Gap of a valence-bond solid of spins 3/2 and 2

An infinite chain repeats the sites A, B, C, D, of spins 3/2, 3/2, 2, 2. H = Σhᵢ has P(3) on AB, P(5/2) + 2P(7/2) on BC, P(3) + 2P(4) on CD and P(5/2) + 2P(7/2) on DA, where P(J) projects two neighbours on total spin J. Bound the bulk gap Δ.

All bounds are rounded outwards (lower ones down, upper ones up). The percentage width comes from the printed bounds, as does the percentage after “at least”, which is rounded down.

The ground state Ω has n = 1, 2, 2, 2 spin-½ singlets on AB, BC, CD, DA, which caps J at 2, 3/2, 2, 3/2, and is unique by the AKLT argument. With x = Sᵢ·Sᵢ₊₁:
AB: J = 0, 1, 2, 3 has x = −15/4, −11/4, −3/4, 9/4, so h = (4x + 15)(4x + 11)(4x + 3)/5760
BC, DA: J = 1/2, 3/2, 5/2, 7/2 has x = −9/2, −3, −1/2, 3, so h = −(2x + 9)(x + 3)(5x − 29)/630
CD: J = 0, 1, 2, 3, 4 has x = −6, −5, −3, 0, 4, so h = −(x + 6)(x + 5)(x + 3)(5x − 28)/2520

Upper bounds. The single mode ΣuᵢSᵢᶻΩ is orthogonal to Ω. Sᵢᶻ raises a bond's total spin J by at most 1, so the bond costs K|uᵢ − uᵢ₊₁|², with K the product of the top J's probability, the mean squared matrix element and the first penalty. Correlations are ⟨SᵢᶻSⱼᶻ⟩ = (Sᵢ+1)(Sⱼ+1)/3 times −n/(n+2) for each bond between.
bond | J: probability | squared element | K | −n/(n+2)
AB | 0: 1/6, 1: 5/12, 2: 5/12 | 2 → 3: 7/20 | 7/48 | −1/3
BC | 1/2: 1/2, 3/2: 1/2 | 3/2 → 5/2: 7/10 | 7/20 | −1/2
CD | 0: 1/5, 1: 9/20, 2: 7/20 | 2 → 3: 4/5 | 7/25 | −1/2
DA | 1/2: 1/2, 3/2: 1/2 | 3/2 → 5/2: 7/10 | 7/20 | −1/2
For uᵢ = (−1)ⁱ a cell has energy 1351/300 and squared norm 1619/69, so Δ ≤ 0.192. Optimizing a plane wave that alters Ω's matrix-product tensors on 1, 2, 3 sites (19, 79, 303 parameters, 0.3 s) gives Δ ≤ 0.189, 0.1594, 0.1578 at a phase per cell of 0. On 2 sites, waves with Sᶻ = 0, 1, 2 give 0.1594, 0.1594, 0.447.

On three sites the penalized spins of the two bonds overlap by 6j symbols. The lowest sectors of h₁ + h₂ with several states in which both bonds can be penalized:
sites | total spin | bond spins | overlaps | least nonzero level
ABC | 1 | 3 × 5/2 | [[√2/10]] | 50E² − 100E + 49 = 0, E = (10 − √2)/10
ABC | 2 | 3 × 5/2,7/2 | [[3√21/35,√7/35]] | 175E³ − 700E² + 846E − 294 = 0, E = 0.6031
ABC | 3 | 3 × 5/2,7/2 | [[9√7/35,√70/35]] | 175E³ − 700E² + 774E − 168 = 0, E = 0.2855
BCD | 3/2 | 5/2,7/2 × 3 | [[3√21/35], [√7/35]] | 175E³ − 700E² + 846E − 294 = 0, E = 0.6031
BCD | 5/2 | 5/2,7/2 × 3,4 | [[13√14/70,3√30/70], [3√42/70,√10/70]] | 12250E⁴ − 73500E³ + 149995E² − 113420E + 18816 = 0, E = 0.2265
BCD | 7/2 | 5/2,7/2 × 3,4 | [[2√105/35,4/7], [√70/14,√6/14]] | 245E³ − 1470E² + 2736E − 1539 = 0, E = 1.057
DAB has the same least levels as ABC.
CDA has the same least levels as BCD.
Over all sectors, listed or not, the nonzero levels are at least 0.2855 on ABC and DAB; 0.2264 on BCD and CDA. As H² ≥ Σ(hᵢ + hᵢ₊₁)² − Σhᵢ², and h² is at most its largest weight times h, H² ≥ γH holds with γ, set by CD, equal to 0.2264 + 0.2264 − 2, which is not positive.

Lower bounds. Let εₘ be the least nonzero level of m consecutive terms with open ends. Terms more than 1 apart commute, so their products are ≥ 0, and ‖h‖ ≤ 2. Squaring the block and adding its translates, as Knabe did, then gives Δ ≥ (mεₘ − 2)/(m − 1), which no length below makes positive. More flexibly, a semidefinite program makes Σᵢⱼhᵢhⱼ/(m − |i − j|) − γΣhᵢ/m + Y⊗1 − 1⊗Y ≥ 0 on the block, where Y acts on the excited states of m − 1 terms, within each total spin. Over all translates Y cancels and only distant products are missing, so H² ≥ γH and Δ ≥ γ.
m | largest matrix | εₘ ≥ | its total spin and sites | unknowns in Y | γ | seconds
2 | 4 | 0.2264 | 5/2, BCD | 7 | fails (≈ −0.53) | 0.06
3 | 13 | 0.2041 | 1, BCDA | 92 | 0.0580 | 0.3
4 | 52 | 0.1877 | 5/2, ABCDA | 1225 | 0.1509 | 2
5 | 216 | 0.1892 | 1, ABCDAB | – | not run | 0.5

What mattered at m = 4. Each version of that inequality is limited by a worst block state (uncertified), whose products at distance 0, 1, … add up to about the best γ, in units of its energy. With Y = 0 it has 16, 34, 34, 16% of its energy on successive terms (averaged over degenerate states), whereas Y forces equal shares, on average over where the block starts.
version | % of its energy in the leading parts of h | products by distance | γ
Y = 0 | CD(3): 41, BC(5/2): 23, DA(5/2): 23, AB(3): 11, the rest: 2 | 1.025, −1.205, 0.150, 0.002 | none
no products beyond distance 1 | CD(3): 31, BC(5/2): 23, DA(5/2): 23, AB(3): 19, the rest: 4 | 1.042, −1.157 | none
full | CD(3): 33.1, BC(5/2): 23.5, DA(5/2): 23.5, AB(3): 17.8, the rest: 2.1 | 1.021, −1.004, 0.131, 0.003 | 0.1509

So 0.1509 ≤ Δ ≤ 0.1578, a width of 4.4% of the upper bound. The bound from the best explicit u above is too high by at least 21%.